Ising model on the fcc lattice, with J₁, J₂, J₄, J₅, J₆ and h

The infinite fcc lattice consists of the integer points (x, y, z) with x + y + z even, with metric R² = x² + y² + z². Each site has a spin σ = ±1, and H = Σ J σᵢσⱼ − Σ h σᵢ, counting each pair once, with couplings labelled by symmetry class.

class | R² | example | pairs per site
1 | 2 | (0,0,0) to (1,1,0) | 6
2 | 4 | (0,0,0) to (2,0,0) | 3
4 | 8 | (0,0,0) to (2,2,0) | 6
5 | 10 | (0,0,0) to (3,1,0) | 12
6 | 12 | (0,0,0) to (2,2,2) | 4

Bound the ground-state energy per site, E₀, for (J₁, J₂, J₄, J₅, J₆, h) = (−5, 4, −1, 1, 2, 3), (3, −1, 1, 1, 1, 52), (12, 4, 2, 3, 2, 91), (−4, 2, 1, 1, 1, 5) and (10, 3, −3, 1, 1, 55).

With spatial averages M = ⟨σ⟩ and C = ⟨σᵢσⱼ⟩, the energy per site is E = 6J₁C₁ + 3J₂C₂ + 6J₄C₄ + 12J₅C₅ + 4J₆C₆ − hM. An inequality that holds in every state of a small cluster can be averaged over all the cluster's symmetry images. That makes it a linear constraint on these moments in any configuration, periodic or not. Below, a, b, c, … are the values on a cluster's sites, in order, and brackets give the classes of their pairs. Each step adds a constraint that the last optimum violates, and minimizes E again. The steps were picked from a wider search, with the final certificate known.

For (−5, 4, −1, 1, 2, 3), E = −3M − 30C₁ + 12C₂ − 6C₄ + 12C₅ + 8C₆. Term by term, E ≥ −71 at the moments (M, C₁, C₂, C₄, C₅, C₆) = (1, 1, −1, 1, −1, −1).
On the pair a (0,0,0), b (2,2,2) [in class 6], L₁ = ⟨(1−a)(1−b)⟩ = 1 − 2M + C₆ ≥ 0. It was −2 at the last optimum; now linear programming gives E ≥ −68 at (0, 1, −1, 1, −1, −1).
On the right triangle a (0,0,0), b (2,0,0), c (1,1,0) [ac, bc in class 1; ab in 2], ⟨(a+b−c)²⟩ = 3 − 4C₁ + 2C₂ ≥ 1, as the sum is odd, so L₂ = 1 − 2C₁ + C₂ ≥ 0. It was −2; now E ≥ −44 at (0, 1, 1, 1, −1, −1).
On (1,−1,0), (0,0,0), (3,1,0) [ab in 1; ac in 4; bc in 5], (b+c−a)² ≥ 1 gives L₃ = 1 − C₁ − C₄ + C₅ ≥ 0. It was −2; now E ≥ −32 at (0, 1, 1, −1, −1, −1).
On (−2,0,0), (0,0,0), (1,1,0) [bc in 1; ab in 2; ac in 5], (a−b+c)² ≥ 1 gives L₄ = 1 − C₁ − C₂ + C₅ ≥ 0. It was −2, but (0, 1/3, −1/3, −1/3, −1, −1) still reaches −32.
On (0,0,0), (3,1,0), (0,2,0) [ac in 2; ab, bc in 5], (a+b+c)² ≥ 1 gives L₅ = 1 + C₂ + 2C₅ ≥ 0. It was −4/3; now E ≥ −29 at (0, 1/2, 0, 0, −1/2, −1).
On the tetrahedron a (1,1,0), b (2,0,0), c (0,2,2), d (−2,0,0) [ab in 1; da in 5; bc, cd in 6], one of a = b, b ≠ c, c ≠ d, d ≠ a must fail. Their failure rates obey (1 − C₁)/2 + 2(1 + C₆)/2 + (1 + C₅)/2 ≥ 1, or L₆ = 2 − C₁ + C₅ + 2C₆ ≥ 0. It was −1; now E ≥ −26 at (0, 0, −1, 1, 0, −1).
The certificate is E + 26 = (3/2)L₁ + (21/2)L₂ + 6L₃ + (3/2)L₅ + 3L₆ + (1/2)(1 + C₆), in which no term is negative. From above, a search of periodic cells suggests σ = −1 only where x + y − z ≡ 0 mod 4 (2-site cell, L1₁ order). Per cell 6 of 12, 6 of 6, 0 of 12, 12 of 24 and 8 of 8 pairs are antiparallel, which matches the optimum, so E₀ = −26.
Relative to the ordering energy (a uniformly random configuration’s energy minus this one’s), 26, the gap went 173%, 162%, 69%, 23%, 23%, 12%, 0, and dropping one constraint reopens it to 12% (L₁), 80% (L₂), 22% (L₃), 11% (L₅) or 12% (L₆). For general couplings the multipliers are h/2 on L₁, (3J₂ − 3J₁ − 6J₅)/2 on L₂, −6J₄ on L₃, (3J₁ + 3J₂ + 6J₅)/2 on L₅, 6J₄ + 6J₅ − 3J₁ − 3J₂ on L₆ and (12J₁ + 12J₂ − 24J₄ − 24J₅ + 8J₆ − h)/2 on (1 + C₆). Varying J₄ alone, the proof holds for −3/2 ≤ J₄ ≤ −23/24.

For (3, −1, 1, 1, 1, 52), E = −52M + 18C₁ − 3C₂ + 6C₄ + 12C₅ + 4C₆. With L₁ to L₆, E ≥ −87 at (1, −1, 1, −1, −1, 1).
On (0,0,0), (1,1,0) [in class 1], L₇ = ⟨(1−a)(1−b)⟩ = 1 − 2M + C₁ ≥ 0. It was −2; now E ≥ −43 at (0, −1, 1, −1, −1, −1).
On (0,0,0), (2,0,0), (0,2,0) [ab, ac in 2; bc in 4], (b+c−a)² ≥ 1 gives L₈ = 1 − 2C₂ + C₄ ≥ 0. It was −2; now E ≥ −40 at (3/4, 1/2, 0, −1, −1/2, 1/2).
On (0,0,0), (3,1,0) [in class 5], L₉ = ⟨(1−a)(1−b)⟩ = 1 − 2M + C₅ ≥ 0. It was −1; now E ≥ −36 at (1/4, −1/2, 0, −1, −1/2, −1/2).
On (0,0,0), (3,1,0), (0,1,1) [ac in 1; ab, bc in 5], (a+b+c)² ≥ 1 gives L₁₀ = 1 + C₁ + 2C₅ ≥ 0. It was −1/2; now E ≥ −104/3 at (1/3, −1/3, 0, −1, −1/3, −1/3).
On (0,0,0), (2,2,0) [in class 4], L₁₁ = ⟨(1−a)(1−b)⟩ = 1 − 2M + C₄ ≥ 0. It was −2/3; now E ≥ −95/3 at (1/3, −1/3, 1/3, −1/3, −1/3, −1/3).
On the tetrahedron a (0,0,0), b (3,1,0), c (3,0,1), d (0,1,1) [ad, bc in 1; ab, ac, bd, cd in 5], ⟨(a+b+c+d−1)²⟩ = 5 − 8M + 4C₁ + 8C₅ ≥ 1, so L₁₂ = 1 − 2M + C₁ + 2C₅ ≥ 0. It was −2/3; now E ≥ −28 at (0, −1, 0, −1, 0, −1).
On the tetrahedron a (0,0,0), b (2,0,0), c (0,2,0), d (0,0,2) [ab, ac, ad in 2; bc, bd, cd in 4], ⟨(b+c+d−a−1)²⟩ = 5 − 4M − 6C₂ + 6C₄ ≥ 1, so L₁₃ = 2 − 2M − 3C₂ + 3C₄ ≥ 0. It was −1; now E ≥ −27 at (1/2, 0, 1/3, 0, 0, 0).
On a (1,0,−1), b (0,0,0), c (2,0,0), d (1,1,0), e (1,3,0), f (1,0,1) [ab, ac, ad, bd, bf, cd, cf, df in 1; af, bc, de in 2; ae, be, ce, ef in 5], ⟨(a+b+c+d+e+f−3)²⟩ = 15 − 36M + 16C₁ + 6C₂ + 8C₅ ≥ 1, so L₁₄ = 7 − 18M + 8C₁ + 3C₂ + 4C₅ ≥ 0. It was −1; now E ≥ −26 at (1/2, 0, 2/3, 1/3, 0, 0).
The certificate is E + 26 = 4L₁ + (13/2)L₇ + L₉ + (7/2)L₁₂ + 2L₁₃ + L₁₄. Take σ = −1 only where 2x + z ≡ 0 mod 4 (4-site cell, D0₂₂ order). Per cell 12 of 24, 2 of 12, 8 of 24, 24 of 48 and 8 of 16 pairs are antiparallel, which matches the optimum, so E₀ = −26.
Relative to the ordering energy, 26, the gap went 235%, 65%, 54%, 38%, 33%, 22%, 7.7%, 3.8%, 0, and dropping one constraint reopens it to 15% (L₁), 0.96% (L₉), 3.1% (L₁₂), 1.8% (L₁₃) or 3.8% (L₁₄). Dropping just L₇ costs nothing. As C₆ = L₁ − (1/2)L₇ − L₉ + (1/2)L₁₂, any configuration within ε of E₀ has −ε ≤ C₆ ≤ (1/4)ε.

For (12, 4, 2, 3, 2, 91), E = −91M + 72C₁ + 12C₂ + 12C₄ + 36C₅ + 8C₆. With L₁ to L₁₄, E ≥ −861/10 at (−1/10, −1, −4/15, −1, 0, −1).
On the regular tetrahedron a (0,0,0), b (1,1,0), c (1,0,1), d (0,1,1) [all pairs in class 1], ⟨(a+b+c+d−1)²⟩ = 5 − 8M + 12C₁ ≥ 1, so L₁₅ = 1 − 2M + 3C₁ ≥ 0. It was −9/5; now E ≥ −60 at (0, −1/3, −1/3, −1, −1/3, −1).
On the octahedron a (0,0,0), b (0,2,0), c (2,2,0), d (0,0,2), e (2,0,2), f (2,2,2) [ab, ad, bc, cf, de, ef in 2; ac, ae, bd, bf, ce, df in 4; af, be, cd in 6], ⟨(a+b+c+d+e+f−1)²⟩ = 7 − 12M + 12C₂ + 12C₄ + 6C₆ ≥ 1, so L₁₆ = 1 − 2M + 2C₂ + 2C₄ + C₆ ≥ 0. It was −8/3; now E ≥ −496/11 at (4/11, −1/11, 7/33, −7/33, −1/11, −3/11).
On a (0,0,0), b (2,0,0), c (0,2,0), d (2,2,0), e (0,0,2), f (2,0,2), g (0,2,2) [ab, ac, ae, bd, bf, cd, cg, ef, eg in 2; ad, af, ag, bc, be, ce, df, dg, fg in 4; bg, cf, de in 6], ⟨(a+b+c+d+e+f+g−2)²⟩ = 11 − 28M + 18C₂ + 18C₄ + 6C₆ ≥ 1, so L₁₇ = 5 − 14M + 9C₂ + 9C₄ + 3C₆ ≥ 0. It was −10/11; now E ≥ −179/4 at (1/4, −1/6, −1/6, 1/6, −1/6, −1/2).
The certificate is E + 179/4 = (41/16)L₁ + 18L₁₂ + 18L₁₅ + (69/16)L₁₆ + (3/8)L₁₇. Take σ = −1 only at (0,0,0), (0,2,0), (2,2,0), (1,0,1), (3,0,1), (3,2,1), (1,1,2), (3,1,2), (1,3,2), (2,1,3), (0,3,3), (2,3,3), with periods (4,0,0), (0,4,0), (0,0,4) (32-site cell). Per cell 112 of 192, 40 of 96, 112 of 192, 224 of 384 and 96 of 128 pairs are antiparallel, and the moments are (1/4, −1/6, 1/6, −1/6, −1/6, −1/2), so E₀ = −179/4.
Relative to the ordering energy, 179/4, the gap went 92%, 34%, 0.76%, 0, and dropping one constraint reopens it to 4.6% (L₁), 21% (L₁₂), 79% (L₁₅), 4.3% (L₁₆) or 0.76% (L₁₇). The simpler choice of σ = −1 only where 2x + z ≡ 0, 1 mod 4 (4-site cell, chalcopyrite-like order) has moments (0, −1/3, 1/3, −1/3, −1/3, −1), so the certificate's nonzero term is L₁₇ = 2, and it lies (3/8)·2 = 3/4 above the lower bound.

For (−4, 2, 1, 1, 1, 5), E = −5M − 24C₁ + 6C₂ + 6C₄ + 12C₅ + 4C₆. With L₁ to L₁₇, E ≥ −89/4 at (−3/4, 1/2, 0, −1, −1/2, −1/2).
On (0,0,0), (1,1,0), (2,2,0) [ab, bc in 1; ac in 4], (a−b+c)² ≥ 1 gives L₁₈ = 1 − 2C₁ + C₄ ≥ 0. It was −1; now E ≥ −85/4 at (1/4, 1/2, 0, 0, −1/2, −1/2).
On a (1,0,−1), b (1,−1,0), c (1,1,0), d (0,2,0), e (2,2,0), f (1,0,1), g (0,0,2), k (2,0,2) [ab, ac, bf, cd, ce, cf, fg, fk in 1; af, bc, de, gk in 2; ad, ae, bg, bk, cg, ck, df, ef in a further class 3, with R² = 6; dg, ek in 4; ag, ak, bd, be in 5; dk, eg in 6], ⟨(a+b−c+d+e−f+g+k−1)²⟩ = 9 − 8M − 8C₁ + 4C₄ + 8C₅ + 4C₆ ≥ 1, so L₁₉ = 2 − 2M − 2C₁ + C₄ + 2C₅ + C₆ ≥ 0. It was −1; now E ≥ −75/4 at (−1/4, 1/2, 0, 0, −1/2, −1/2).
On a (0,0,0), b (1,1,0), c (3,1,0), d (0,2,0) [ab, bd in 1; ad, bc in 2; ac, cd in 5], ⟨(a−b+c+d+1)²⟩ = 5 + 4M − 4C₁ + 4C₅ ≥ 1, so L₂₀ = 1 + M − C₁ + C₅ ≥ 0. It was −1/4; now E ≥ −91/5 at (−1/5, 2/5, −1/5, −1/5, −2/5, −3/5).
On the centred square a (0,0,0), b (2,0,0), c (1,1,0), d (0,2,0), e (2,2,0) [ac, bc, cd, ce in 1; ab, ad, be, de in 2; ae, bd in 4], ⟨(a+b−c+d+e)²⟩ = 5 − 8C₁ + 8C₂ + 4C₄ ≥ 1, so L₂₁ = 1 − 2C₁ + 2C₂ + C₄ ≥ 0. It was −2/5; now E ≥ −18 at (0, 1/2, 0, 0, −1/2, 0).
The certificate is E + 18 = (9/2)L₂ + (1/2)L₅ + (3/2)L₁₈ + 4L₁₉ + 3L₂₀ + (1/2)L₂₁. Take σ = −1 only where x + y − z ≡ 0, 2 mod 8 (4-site cell). Per cell 6 of 24, 6 of 12, 12 of 24, 36 of 48 and 8 of 16 pairs are antiparallel, which matches the optimum, so E₀ = −18.
Relative to the ordering energy, 18, the gap went 24%, 18%, 4.2%, 1.1%, 0, and dropping one constraint reopens it to 1.9% (L₂), 1.1% (L₁₈), 18% (L₁₉), 4.2% (L₂₀) or 1.1% (L₂₁). Dropping just L₅ costs nothing. For general couplings the multipliers are (h − 6J₁ − 12J₄ − 8J₆)/2 on L₂, (12J₅ − 16J₆ + h)/2 on L₅, (6J₄ + 6J₅ + h − 3J₁ − 3J₂ − 20J₆)/2 on L₁₈, 4J₆ on L₁₉, 8J₆ − h on L₂₀ and (3J₁ + 3J₂ + 6J₄ − 6J₅ + 12J₆ − h)/2 on L₂₁. Varying J₂ alone, the proof holds for 5/3 ≤ J₂ ≤ 3.

For (10, 3, −3, 1, 1, 55), E = −55M + 60C₁ + 9C₂ − 18C₄ + 12C₅ + 4C₆. With L₁ to L₂₁, E ≥ −983/19 at (2/19, −5/19, −1, 1, 0, −15/19).
On (0,0,0), (2,0,0) [in class 2], L₂₂ = ⟨(1−a)(1−b)⟩ = 1 − 2M + C₂ ≥ 0. It was −4/19; now E ≥ −409/8 at (1/8, −1/4, −3/4, 1, −1/8, −3/4).
On the regular octahedron a (1,0,−1), b (1,−1,0), c (0,0,0), d (2,0,0), e (1,1,0), f (1,0,1) [ab, ac, ad, ae, bc, bd, bf, ce, cf, de, df, ef in 1; af, be, cd in 2], ⟨(a+b+c+d+e+f−1)²⟩ = 7 − 12M + 24C₁ + 6C₂ ≥ 1, so L₂₃ = 1 − 2M + 4C₁ + C₂ ≥ 0. It was −1; now E ≥ −134/3 at (1/3, −1/9, 1/9, 1, −1/9, −1/3).
On (0,0,0), (2,2,0), (0,0,2) [ac in 2; ab in 4; bc in 6], (b+c−a)² ≥ 1 gives L₂₄ = 1 − C₂ − C₄ + C₆ ≥ 0. It was −4/9; now E ≥ −386/9 at (1/3, −1/9, 1/9, 1, −1/9, 1/9).
On a (1,0,−1), b (0,1,−1), c (0,0,0), d (2,0,0), e (1,1,0), f (2,2,0), g (1,0,1), k (0,1,1) [ab, ac, ad, ae, bc, be, ce, cg, ck, de, dg, ef, eg, ek, gk in 1; ag, bk, cd, df in 2; af, ak, bd, bf, bg, dk, fg, fk in 3; cf in 4], ⟨(a+b+2c+d+e−f+g+k−2)²⟩ = 15 − 28M + 36C₁ + 6C₂ − 4C₄ ≥ 1, so L₂₅ = 7 − 14M + 18C₁ + 3C₂ − 2C₄ ≥ 0. It was −4/3; now E ≥ −899/23 at (6/23, −1/23, −7/23, 19/23, −5/23, −11/23).
On a (0,0,0), b (3,1,0), c (0,2,0), d (3,0,1), e (0,1,1), f (3,2,1), g (0,0,2), k (3,1,2), l (0,2,2), add these lines, whose means follow the arrows:
  −4(a + c + g + l) − 8(b + d + e + f + k) → −56M
  4(bd + bf + dk + fk) + 2(ae + ce + eg + el) → 24C₁
  4(bk + df) + ac + ag + cl + gl → 12C₂
  −8(al + cg) → −16C₄
  4(ab + ad + bc + be + cf + de + dg + ef + ek + fl + gk + kl) → 48C₅
Over 2⁹ states the least sum is −36, so L₂₆ = 9 − 14M + 6C₁ + 3C₂ − 4C₄ + 12C₅ ≥ 0. It was −40/23; now E ≥ −153/4 at (1/4, 0, −1/2, 1, 0, −1/2).
The certificate is E + 153/4 = (7/16)L₁ + (249/40)L₃ + (27/16)L₂₃ + (57/16)L₂₄ + (503/160)L₂₅ + (77/160)L₂₆. Take σ = −1 only at (0,0,0), (1,0,3), (0,1,3), with periods (2,2,0), (2,0,2), (0,2,2) (8-site cell). Per cell 24 of 48, 18 of 24, 0 of 48, 48 of 96 and 24 of 32 pairs are antiparallel, which matches the optimum, so E₀ = −153/4.
Relative to the ordering energy, 153/4, the gap went 35%, 34%, 17%, 12%, 2.2%, 0, and dropping one constraint reopens it to 1.4% (L₂₃), 12% (L₂₄), 9.9% (L₂₅) or 2.2% (L₂₆). Dropping just L₁ or L₃ costs nothing. The simpler choice of σ = −1 only at (0,0,0), with periods (1,0,1), (1,2,−1), (−1,2,1) (4-site cell) has moments (1/2, 1/6, 0, 1, 1/6, 0), so the certificate's nonzero terms are L₂₃ = 2/3, L₂₅ = 1 and L₂₆ = 1, and it lies (27/16)·(2/3) + (503/160)·1 + (77/160)·1 = 19/4 above the lower bound.

The searches whose results were kept took 2 s.